⁵⁶Ni in the f7/2–p3/2–f5/2–p1/2 shell model with a surface delta force, spin 0

⁵⁶Ni is modelled as eight protons outside an inert ⁴⁸Ca core, in the finite basis of the orbits 0f7/2, 1p3/2, 0f5/2 and 1p1/2 at ε = 0, 3.5, 4.7 and 6 MeV. They interact only through the surface delta force −4πA δ(Ω₁₂), with all radial integrals set to 1 and A = 0.5 MeV. Bound E, the lowest of the 347 levels with spin I = 0.

Bounds are rounded outwards (lower ones down, upper ones up). Gaps come from the printed numbers.

Some diagonal elements of the interaction V, in MeV:
f7/2–f7/2, J = 0, 2, 4, 6: −2.00, −0.48, −0.23, −0.12
f7/2–p3/2, J = 2…5: −1.03, 0, −0.32, 0
f7/2–f5/2, J = 1…6: 0, −0.11, 0, −0.26, 0, −0.70
p3/2–p3/2, J = 0, 2: −1.00, −0.20
p3/2–f5/2, J = 1…4: 0, −0.17, 0, −0.57
f5/2–f5/2, J = 0, 2, 4: −1.50, −0.34, −0.14
Between J = 0 pairs in f7/2, p3/2, f5/2, p1/2, V ≈ [−2.00, −1.41, −1.73, −1.00; −1.41, −1.00, −1.22, −0.71; −1.73, −1.22, −1.50, −0.87; −1.00, −0.71, −0.87, −0.50].

Average over all determinants of (f7/2)⁸. Pair counts times means of the unrounded V are 28·(−0.2857) for f7/2–f7/2. With Σε = 0, this centroid, taken without regard to spin, is −8.00.

H is the sum over 28 pairs of V + (ε₁ + ε₂)/7, whose lowest eigenvalues are at least −4.314 (J = 0), −2.549 (J = 2), −1.261 (J = 4) and −0.362 (J = 6). So E ≥ 28·(−4.314) ≥ −120.80. By Yang's bound one pair state holds at most 8·14/(2·20) = 14/5 pairs, so filling the multiplets gives E ≥ (14/5)·(−4.314) + 14·(−2.549) + (56/5)·(−1.261) ≥ −61.89.

Minimizing ⟨H⟩ over two-body density matrices that obey necessary conditions gives a lower bound. Coupled to good angular momentum, the matrix has 94 entries, with ⟨I²⟩ = 0. D, Q and G require ⟨O†O⟩ ≥ 0 for O = aa, a†a† and a†a, and T1 and T2 require ⟨O†O + OO†⟩ ≥ 0 for a†a†a† and a†a†a, in blocks labelled by the rank of O. Where a row's optimum clearly violates a block not yet imposed, one is named.
conditions | blocks, largest size | E ≥ | gap | violated eigenvalue | time
D | 7, 8 | −68.773 | 1183% | G(1): −2.6 | 20 ms
DQ | 14, 8 | −68.773 | 1183% | G(1): −2.6 | 30 ms
DG | 15, 13 | −10.120 | 10% | Q(0): −0.014 | 0.1 s
DQG | 22, 13 | −10.114 | 9.9% | T2(7/2): −0.034 | 0.1 s
+T1 | 31, 28 | −9.957 | 6.7% | T2(7/2): −0.015 | 0.3 s
+T2 | 41, 89 | −9.647 | 0.52% | – | 3 s
From above, seniority 0 (20 states, 10 ms) gives −9.272 and diagonalization (12,022 states, 0.5 s) gives −9.621. So −9.647 ≤ E ≤ −9.621 MeV, with the lower bound from the +T2 row, whose own certificate isn't printed. Gaps to that upper bound are shares of 5.00 MeV, the depth of V's lowest eigenvalue.

In the trial state, the DQG certificate's squares make up its gap of 0.493 MeV (G 55%, D 42%, Q 3%). Of its 8 G blocks, these matter most. Listed, from unrounded values, are the lowest eigenvalue at the DQ optimum, the MeV lost if the block is dropped, its squares' value in the trial state, and the main transitions in its leading square (where that is well determined).
block | eigenvalue | loss | value | transitions
(1) | −2.60 | 4.1 | 0.04 | –
(3) | −1.97 | 1.6 | 0.11 | 19% p1/2→f5/2, 18% f7/2→f7/2, 18% p3/2→f7/2
(2) | −1.90 | 0.38 | 0.05 | 26% p3/2→f7/2, 24% f5/2→f7/2, 13% p1/2→p3/2
(4) | −1.38 | 0.21 | 0.04 | 45% f5/2→f7/2, 31% p1/2→f7/2, 10% f5/2→p3/2
(5) | −1.38 | 0.051 | 0.03 | 66% f7/2→f7/2, 26% p3/2→f7/2, 7% f5/2→f5/2

The orbits' occupations (uncertified), and the number of pairs in the fullest J = 0 state:
optimum | f7/2 | p3/2 | f5/2 | p1/2 | pairs
DQ | 3.48 | 1.31 | 2.59 | 0.61 | 16.15
DQG | 7.43 | 0.26 | 0.25 | 0.06 | 1.25
+T1 | 7.39 | 0.30 | 0.25 | 0.06 | 1.34
+T2 | 7.49 | 0.24 | 0.21 | 0.05 | 1.27
seniority 0 | 7.48 | 0.26 | 0.22 | 0.04 | 1.36
diagonalization | 7.51 | 0.24 | 0.20 | 0.05 | 1.26

With ⟨H⟩ ≤ −9.62 added, the last rung proves that the lowest state has, on average, 7.35 to 7.62 nucleons in f7/2, 0.16 to 0.35 in p3/2, 0.14 to 0.30 in f5/2 and 0.02 to 0.09 in p1/2. So f7/2 holds at least 0.38 fewer than the 8 of simple filling.